H₄³⁺ as an even chain, lowest π state: a lower bound from the local energy, built term by term

An electron moves around these fixed nuclei, with positions (x, y, z) in bohr:
  1: charge 1 at (0, 0, −6)
  2: charge 1 at (0, 0, −2)
  3: charge 1 at (0, 0, 2)
  4: charge 1 at (0, 0, 6)
E is the lowest level that is odd in x. In atomic units, without the constant repulsion between the nuclei, H = −∇²/2 + V, where V is the sum over the nuclei of −(charge)/(distance from the nucleus). The lowest such state is χ = x times a positive function, as it has no nodes beyond those that its symmetry forces. Since ∇²χ = 0, ∇²(χf) = χΔf, where Δf = ∇²f + 2∇χ·∇f/χ.
A variational calculation with many Gaussians gives E ≈ −0.6734 (computed). The task is to prove a lower bound without a basis set.

Terms that are alike share a coefficient, and are written as sums:
  Σ is over all the nuclei
  Σ_A is over nuclei 1 and 4
  Σ_B is over nuclei 2 and 3
  Σ_K is over the pairs (1, 2) and (4, 3), 4.0 apart
  Σ_L is over the pair (2, 3), 4.0 apart
Inside a sum, a is the electron's distance from the first nucleus and b from the second. So |∇a| = 1 and Δa = 4/a, and c = ∇a·∇b is the cosine of the angle between the directions to the two nuclei. Also r² = x² + y² + z².

The local energy of φ = χ exp(−S) is
  W = Hφ/φ = V + ΔS/2 − |∇S|²/2.
For any state ψ of this symmetry, integration by parts gives ⟨ψ|H − W|ψ⟩ = ∫|∇ψ − ψ∇φ/φ|²/2 ≥ 0, so E ≥ inf W (Barta's inequality). Here S must be finite inside the region. It may have cusps, but no kink across a surface, which would add a delta function to W. W is concave in the coefficients of S, so optimizing them is a convex problem with one constraint for each configuration, and only a few constraints are active. Adding a multiple of f to S changes W at the rate Δf/2 − ∇S·∇f. It can raise the best bound by at most its coefficient times the sum of these rates, weighted by the active constraints' Lagrange multipliers. Limits are for ε → 0⁺. Where W diverges, the constraint is that its leading coefficient is not negative, and the rates are those of that coefficient. The rates use the printed coefficients. Multipliers and optimized values are only computed. The multipliers add up to 1, apart from those where W diverges, and negligible ones are left out. “Proved” means that W ≥ the bound was verified for all configurations by interval arithmetic on boxes, with 1/r as a coordinate far away, and with each pole bounded through its coefficient. Proved bounds are rounded down, and the gaps and their percentages come from the bounds and E as printed.

Start with S = α Σ_A(a) + β Σ_B(a), a product of orbitals on all the nuclei. W's poles at the nuclei must not be negative, so α ≥ 1/2 and β ≥ 1/2. But far away all the ∇a are parallel, so |∇S|² tends to at least 4, and the best bound is only −2. S needs each cusp only near its own nucleus.

Each new term comes from a scan of simple ones, with additive constants sized from the variational calculation. Every candidate in turn is added, with all the coefficients roughly optimized, and one is picked by how close its bound comes to the computed E, with a penalty for a long formula. The other candidates shown are sampled afterwards, favouring those that gain, but leaving out any that beat it or nearly tie. Pairs of the candidates shown are tried too, though some may be skipped. A pair is kept only if it looks clearly better than those tried that include the term picked and have no tiny coefficient. The search also tries dropping a term that it added earlier, or changing any additive constant in it. These tries are reported only when they are adopted.

Round 1. About 120 candidates are tried for a term γf, including these:
  f = ln(Σ(1/(20 + a)²)), for which, with m for the sum, ∇m = Σ((−2/(20 + a)³)∇a), Δm = Σ(6/(20 + a)⁴ − 8/(a(20 + a)³)) and Δf = Δm/m − |∇m|²/m².
  f = Σ_B(ln(10 + a)), Δf = Σ_B(4/(a(10 + a)) − 1/(10 + a)²).
  f = ln(0.5 Σ_A(exp(−0.4a)) + Σ_B(exp(−0.4a))).
  f = Σ_B(ln(30 + a²)), Δf = Σ_B(10/(30 + a²) − 4a²/(30 + a²)²).
With all the coefficients optimized again:
  f | best γ | bound
  ln(Σ(1/(20 + a)²)) | −19 | −0.701
  Σ_B(ln(10 + a)) | 15 | −0.714
  ln(0.5 Σ_A(exp(−0.4a)) + Σ_B(exp(−0.4a))) | −1.6 | −0.681
  Σ_B(ln(30 + a²)) | no gain (meaning under about 1% of what is left to gain)
Keep ln(0.5 Σ_A(exp(−0.4a)) + Σ_B(exp(−0.4a))), so that S = α Σ_A(a) + β Σ_B(a) + γ ln(0.5 Σ_A(exp(−0.4a)) + Σ_B(exp(−0.4a))).
With γ = −1.57, β = 0.06 and α = 0.13, E ≥ −0.6813 is proved, which leaves a gap of 0.0079 to the computed E.
At the optimum, the active constraints are:
  (1) (2.44, 0, 0.05), 3.1 from nucleus 3: multiplier 0.78
  (2) (0, 0, 7.8), 1.8 from nucleus 4: multiplier 0.14
  (3) (2.6, 0, 1.8), 2.6 from nucleus 3: multiplier 0.08

Round 2. About 110 candidates are tried for a term δf, including these:
  f = Σ_L(ln(10 + ab)), Δf = Σ_L(4a/(b(10 + ab)) + 4b/(a(10 + ab)) + 2c/(10 + ab) − a²/(10 + ab)² − b²/(10 + ab)² − 2abc/(10 + ab)²).
  f = Σ_L((a − b)⁴), Δf = Σ_L(16(a − b)³/a − 16(a − b)³/b + 24(1 − c)(a − b)²).
  f = ln(2 Σ_A(exp(−0.6a)) + Σ_B(exp(−0.6a))).
  f = ln(Σ(1/(5 + a))), for which, with m for the sum, ∇m = Σ((−1/(5 + a)²)∇a), Δm = Σ(2/(5 + a)³ − 4/(a(5 + a)²)) and Δf = Δm/m − |∇m|²/m².
With all the coefficients optimized again:
  f | rates at (1), (2), (3) | weighted sum | best δ | bound
  Σ_L(ln(10 + ab)) | 0.022, −0.18, −0.012 | −0.009 | −0.20 | −0.6798
  Σ_L((a − b)⁴) | 0.039, −36, 20 | −3.4 | no gain
  ln(2 Σ_A(exp(−0.6a)) + Σ_B(exp(−0.6a))) | 0.023, −0.039, 0.035 | 0.015 | 0.15 | −0.6793
  ln(Σ(1/(5 + a))) | −0.0023, 0.033, 0.0059 | 0.0033 | 1.4 | −0.6766
Keep ln(Σ(1/(5 + a))), so that S = α Σ_A(a) + β Σ_B(a) + γ ln(0.5 Σ_A(exp(−0.4a)) + Σ_B(exp(−0.4a))) + δ ln(Σ(1/(5 + a))).
With δ = 1.4, γ = −1.813, β = 0.0728 and α = 0.14, E ≥ −0.6767 is proved, which leaves a gap of 0.0033.
At the optimum, the active constraints are:
  (1) (3, 0, 3), 3.2 from nucleus 3: multiplier 0.5
  (2) (1.7, 0, 0), 2.6 from nuclei 2 and 3: multiplier 0.41
  (3) (0, 0, 8.8), 2.8 from nucleus 4: multiplier 0.09
  (4) (ε, 0, 6), on nucleus 4: εW → 2α − 0.536γ − 0.179δ − 1 (to three digits), multiplier 0.015

Round 3. About 100 candidates are tried for a term ηf, including these:
  f = Σ_A(ln(3 + a)), Δf = Σ_A(4/(a(3 + a)) − 1/(3 + a)²).
  f = ln(Σ(exp(−a))), for which, with m for the sum, ∇m = Σ((−exp(−a))∇a), Δm = Σ((1 − 4/a) exp(−a)) and Δf = Δm/m − |∇m|²/m².
  f = Σ_K(1/(30 + ab)), Δf = Σ_K(−4a/(b(30 + ab)²) − 4b/(a(30 + ab)²) − 2c/(30 + ab)² + 2a²/(30 + ab)³ + 2b²/(30 + ab)³ + 4abc/(30 + ab)³).
  f = ln(1.5 Σ_A(exp(−a)) + Σ_B(exp(−a))).
  f = z²/√(30 + r²), Δf = −9z²/((30 + r²)√(30 + r²)) + 3r²z²/((30 + r²)²√(30 + r²)) + 2/√(30 + r²).
  f = Σ_A(ln(3 + a²)), Δf = Σ_A(10/(3 + a²) − 4a²/(3 + a²)²).
  f = Σ_K(ln(30 + ab)), Δf = Σ_K(4a/(b(30 + ab)) + 4b/(a(30 + ab)) + 2c/(30 + ab) − a²/(30 + ab)² − b²/(30 + ab)² − 2abc/(30 + ab)²).
With all the coefficients optimized again:
  f | rates at (1), (2), (3), (4) | weighted sum | best η | bound
  Σ_A(ln(3 + a)) | −0.015, 0.027, −0.12, 0.67 | 0.0028 | 0.041 | −0.6766
  ln(Σ(exp(−a))) | 0.20, −0.12, 0.31, −2.0 | 0.049 | 0.027 | −0.6756
  Σ_K(1/(30 + ab)) | 0.0011, −0.0022, 0.0028, −0.0089 | −0.00023 | −3.7 | −0.6764
  ln(1.5 Σ_A(exp(−a)) + Σ_B(exp(−a))) | 0.19, −0.11, 0.31, −2.0 | 0.048 | 0.030 | −0.6754
  z²/√(30 + r²) | −0.11, 0.17, −1.3, 0 | −0.10 | −0.0053 | −0.6764
  Σ_A(ln(3 + a²)) | −0.041, 0.065, −0.32, 0 | −0.023 | −0.0050 | −0.6766
  Σ_K(ln(30 + ab)) | −0.0561, 0.137, −0.202, 0.267 | 0.014 | 0.12 | −0.6755
Keep ln(1.5 Σ_A(exp(−a)) + Σ_B(exp(−a))), so that S = α Σ_A(a) + β Σ_B(a) + γ ln(0.5 Σ_A(exp(−0.4a)) + Σ_B(exp(−0.4a))) + δ ln(Σ(1/(5 + a))) + η ln(1.5 Σ_A(exp(−a)) + Σ_B(exp(−a))).
With η = 0.03, δ = 1.4, γ = −1.918, β = 0.0646 and α = 0.1417, E ≥ −0.67554 is proved, which leaves a gap of 0.0021.
At the optimum, the active constraints are:
  (1) (2.84, 0, 1.86), 2.8 from nucleus 3: multiplier 0.63
  (2) (1.7, 0, 0.7), 2.1 from nucleus 3: multiplier 0.28
  (3) (0, 0, 10), 4.0 from nucleus 4: multiplier 0.09
  (4) (ε, 0, 6), on nucleus 4: εW → 2α − 0.536γ − 0.179δ − 1.98η − 1 (to three digits), multiplier 0.026

Round 4. About 90 candidates are tried for a term ζf, including these:
  f = Σ_K(ln(a + b)), Δf = Σ_K(4/(a(a + b)) + 4/(b(a + b)) − 2(1 + c)/(a + b)²).
  f = Σ_L(ab/(a + b)), Δf = Σ_L(4a/(b(a + b)) + 4b/(a(a + b)) + 2c/(a + b) − 2a(3 + c)/(a + b)² − 2b(3 + c)/(a + b)² + 4ab(1 + c)/(a + b)³).
  f = Σ_K(ln(10 + ab)), Δf = Σ_K(4a/(b(10 + ab)) + 4b/(a(10 + ab)) + 2c/(10 + ab) − a²/(10 + ab)² − b²/(10 + ab)² − 2abc/(10 + ab)²).
  f = Σ_K(1/(3 + ab)), Δf = Σ_K(−4a/(b(3 + ab)²) − 4b/(a(3 + ab)²) − 2c/(3 + ab)² + 2a²/(3 + ab)³ + 2b²/(3 + ab)³ + 4abc/(3 + ab)³).
With all the coefficients optimized again:
  f | rates at (1), (2), (3), (4) | weighted sum | best ζ | bound
  Σ_K(ln(a + b)) | −0.047, 0.088, −0.19, 0.50 | −0.0091 | −0.059 | −0.67503
  Σ_L(ab/(a + b)) | −0.060, 0.13, −0.42, 0 | −0.039 | −0.0046 | −0.67526
  Σ_K(ln(10 + ab)) | −0.058, 0.19, −0.32, 0.80 | 0.0087 | 0.084 | −0.67481
  Σ_K(1/(3 + ab)) | 0.0096, −0.00086, 0.0093, −0.89 | −0.016 | −0.017 | −0.67532
Keep Σ_K(ln(10 + ab)), so that S = α Σ_A(a) + β Σ_B(a) + γ ln(0.5 Σ_A(exp(−0.4a)) + Σ_B(exp(−0.4a))) + δ ln(Σ(1/(5 + a))) + η ln(1.5 Σ_A(exp(−a)) + Σ_B(exp(−a))) + ζ Σ_K(ln(10 + ab)).
With ζ = 0.08, η = 0.025, δ = 1.95, γ = −1.952, β = 0.0583 and α = 0.1446, E ≥ −0.67484 is proved, which leaves a gap of 0.0014.
At the optimum, the active constraints are:
  (1) (2.97, 0, 1.55), 3.0 from nucleus 3: multiplier 0.92
  (2) (1.9, 0, 0.5), 2.4 from nucleus 3: multiplier 0.07
  (3) (0, 0, 4.1), 1.9 from nucleus 4: multiplier 0.01
  (4) (ε, 0, 2), on nucleus 3: εW → 2β − 0.605γ − 0.16δ − 1.91η + 0.8ζ − 1 (to three digits), multiplier 0.049
  (5) (ε, 0, 6), on nucleus 4: εW → 2α − 0.536γ − 0.179δ − 1.98η + 0.8ζ − 1 (to three digits), multiplier 0.013

Round 5. About 80 candidates are tried for a term κf, including these:
  f = 1/(10 + r²), Δf = 8r²/(10 + r²)³ − 10/(10 + r²)².
  f = Σ_K((a − b)⁴), Δf = Σ_K(16(a − b)³/a − 16(a − b)³/b + 24(1 − c)(a − b)²).
  f = Σ_K(ab/(a + b)), Δf = Σ_K(4a/(b(a + b)) + 4b/(a(a + b)) + 2c/(a + b) − 2a(3 + c)/(a + b)² − 2b(3 + c)/(a + b)² + 4ab(1 + c)/(a + b)³).
  f = Σ_K(ln(3 + (a − b)²)), Δf = Σ_K(8(a − b)/(a(3 + (a − b)²)) − 8(a − b)/(b(3 + (a − b)²)) + 4(1 − c)/(3 + (a − b)²) + 8(a − b)²(c − 1)/(3 + (a − b)²)²).
  f = Σ_K(ln(a + b)).
  f = ln(Σ(1/(5 + a²))), for which, with m for the sum, ∇m = Σ((−2a/(5 + a²)²)∇a), Δm = Σ(8a²/(5 + a²)³ − 10/(5 + a²)²) and Δf = Δm/m − |∇m|²/m².
With all the coefficients optimized again:
  f | rates at (1), (2), (3), (4), (5) | weighted sum | best κ | bound
  1/(10 + r²) | 0.0040, −0.0089, 0.0010, 0, 0 | 0.0031 | 0.13 | −0.67460
  Σ_K((a − b)⁴) | 34, −32, −32, −510, −510 | −2.9 | no gain
  Σ_K(ab/(a + b)) | −0.11, 0.31, 0.22, 2.0, 2.0 | 0.047 | 0.0049 | −0.67466
  Σ_K(ln(3 + (a − b)²)) | 0.027, −0.19, 1.1, −0.84, −0.84 | −0.030 | −0.0029 | −0.67476
  Σ_K(ln(a + b)) | −0.053, 0.061, 0.48, 0.50, 0.50 | −0.0087 | −0.017 | −0.67471
  ln(Σ(1/(5 + a²))) | 0.065, −0.062, −0.31, 0, 0 | 0.052 | 0.015 | −0.67444
Keep ln(Σ(1/(5 + a²))), so that S = α Σ_A(a) + β Σ_B(a) + γ ln(0.5 Σ_A(exp(−0.4a)) + Σ_B(exp(−0.4a))) + δ ln(Σ(1/(5 + a))) + η ln(1.5 Σ_A(exp(−a)) + Σ_B(exp(−a))) + ζ Σ_K(ln(10 + ab)) + κ ln(Σ(1/(5 + a²))).
With κ = 0.02, ζ = 0.07, η = 0.023, δ = 1.79, γ = −1.92, β = 0.0618 and α = 0.14449, E ≥ −0.67449 is proved, which leaves a gap of 0.0011.
At the optimum, the active constraints are:
  (1) (2.5, 0, 2.1), 2.5 from nucleus 3: multiplier 0.62
  (2) (1.8, 0, 0.8), 2.2 from nucleus 3: multiplier 0.22
  (3) (0, 0, 11.1), 5.1 from nucleus 4: multiplier 0.11
  (4) (0.1, 0, 4.1), 1.9 from nucleus 4: multiplier 0.05

Round 6. About 80 candidates are tried for a term νf, including these:
  f = ln(2 Σ_A(exp(−0.4a)) + Σ_B(exp(−0.4a))).
  f = ln(Σ(1/(2 + a))), for which, with m for the sum, ∇m = Σ((−1/(2 + a)²)∇a), Δm = Σ(2/(2 + a)³ − 4/(a(2 + a)²)) and Δf = Δm/m − |∇m|²/m².
  f = Σ_L(ln(3 + ab)), Δf = Σ_L(4a/(b(3 + ab)) + 4b/(a(3 + ab)) + 2c/(3 + ab) − a²/(3 + ab)² − b²/(3 + ab)² − 2abc/(3 + ab)²).
  f = 1/Σ(a), for which, with m for the sum, ∇m = Σ((1)∇a), Δm = Σ(4/a) and Δf = 2|∇m|²/m³ − Δm/m².
  f = Σ_A(ln(3 + a)).
  f = ln(Σ(1/(2 + a)²)), for which, with m for the sum, ∇m = Σ((−2/(2 + a)³)∇a), Δm = Σ(6/(2 + a)⁴ − 8/(a(2 + a)³)) and Δf = Δm/m − |∇m|²/m².
With all the coefficients optimized again:
  f | rates at (1), (2), (3), (4) | weighted sum | best ν | bound
  ln(2 Σ_A(exp(−0.4a)) + Σ_B(exp(−0.4a))) | 0.00722, −0.0727, 0.271, −0.349 | 0.00084 | no gain
  ln(Σ(1/(2 + a))) | 0.013, −0.031, 0.081, −0.13 | 0.0037 | 0.070 | −0.67424
  Σ_L(ln(3 + ab)) | −0.044, 0.13, −0.16, 0.13 | −0.0098 | −0.020 | −0.67435
  1/Σ(a) | 0.00062, −0.0026, 0.0019, −0.0038 | −0.00017 | −0.47 | −0.67440
  Σ_A(ln(3 + a)) | 0.0017, 0.023, −0.14, 0.26 | 0.0037 | 0.077 | −0.67418
  ln(Σ(1/(2 + a)²)) | 0.036, −0.055, 0.18, −0.27 | 0.017 | 0.017 | −0.67421
Keep Σ_A(ln(3 + a)), so that S = α Σ_A(a) + β Σ_B(a) + γ ln(0.5 Σ_A(exp(−0.4a)) + Σ_B(exp(−0.4a))) + δ ln(Σ(1/(5 + a))) + η ln(1.5 Σ_A(exp(−a)) + Σ_B(exp(−a))) + ζ Σ_K(ln(10 + ab)) + κ ln(Σ(1/(5 + a²))) + ν Σ_A(ln(3 + a)).
With ν = 0.08, κ = 0.024, ζ = 0.064, η = 0.026, δ = 1.96, γ = −1.95, β = 0.0683 and α = 0.1342, E ≥ −0.67422 is proved, which leaves a gap of 0.00082.

So far, S = 0.1342 Σ_A(a) + 0.0683 Σ_B(a) − 1.95 ln(0.5 Σ_A(exp(−0.4a)) + Σ_B(exp(−0.4a))) + 1.96 ln(Σ(1/(5 + a))) + 0.026 ln(1.5 Σ_A(exp(−a)) + Σ_B(exp(−a))) + 0.064 Σ_K(ln(10 + ab)) + 0.024 ln(Σ(1/(5 + a²))) + 0.08 Σ_A(ln(3 + a))
gives E ≥ −0.67422. The gap is 0.12% of the binding energy, −E.

The search went further. Those steps are left out, as each gained little or was not proved, but they did lead to a better bound. The best one proved is E ≥ −0.67413, which leaves a gap of 0.00073, and comes from
  S = 0.13136 Σ_A(a) + 0.06794 Σ_B(a) − 1.97 ln(0.5 Σ_A(exp(−0.4a)) + Σ_B(exp(−0.4a))) + 2.005 ln(Σ(1/(5 + a))) + 0.031 ln(1.5 Σ_A(exp(−a)) + Σ_B(exp(−a))) + 0.07 Σ_K(ln(10 + ab)) + 0.025 ln(Σ(1/(5 + a²))) + 0.1 Σ_A(ln(3 + a)) − 0.0013 Σ_L(ln(3 + (a − b)²)).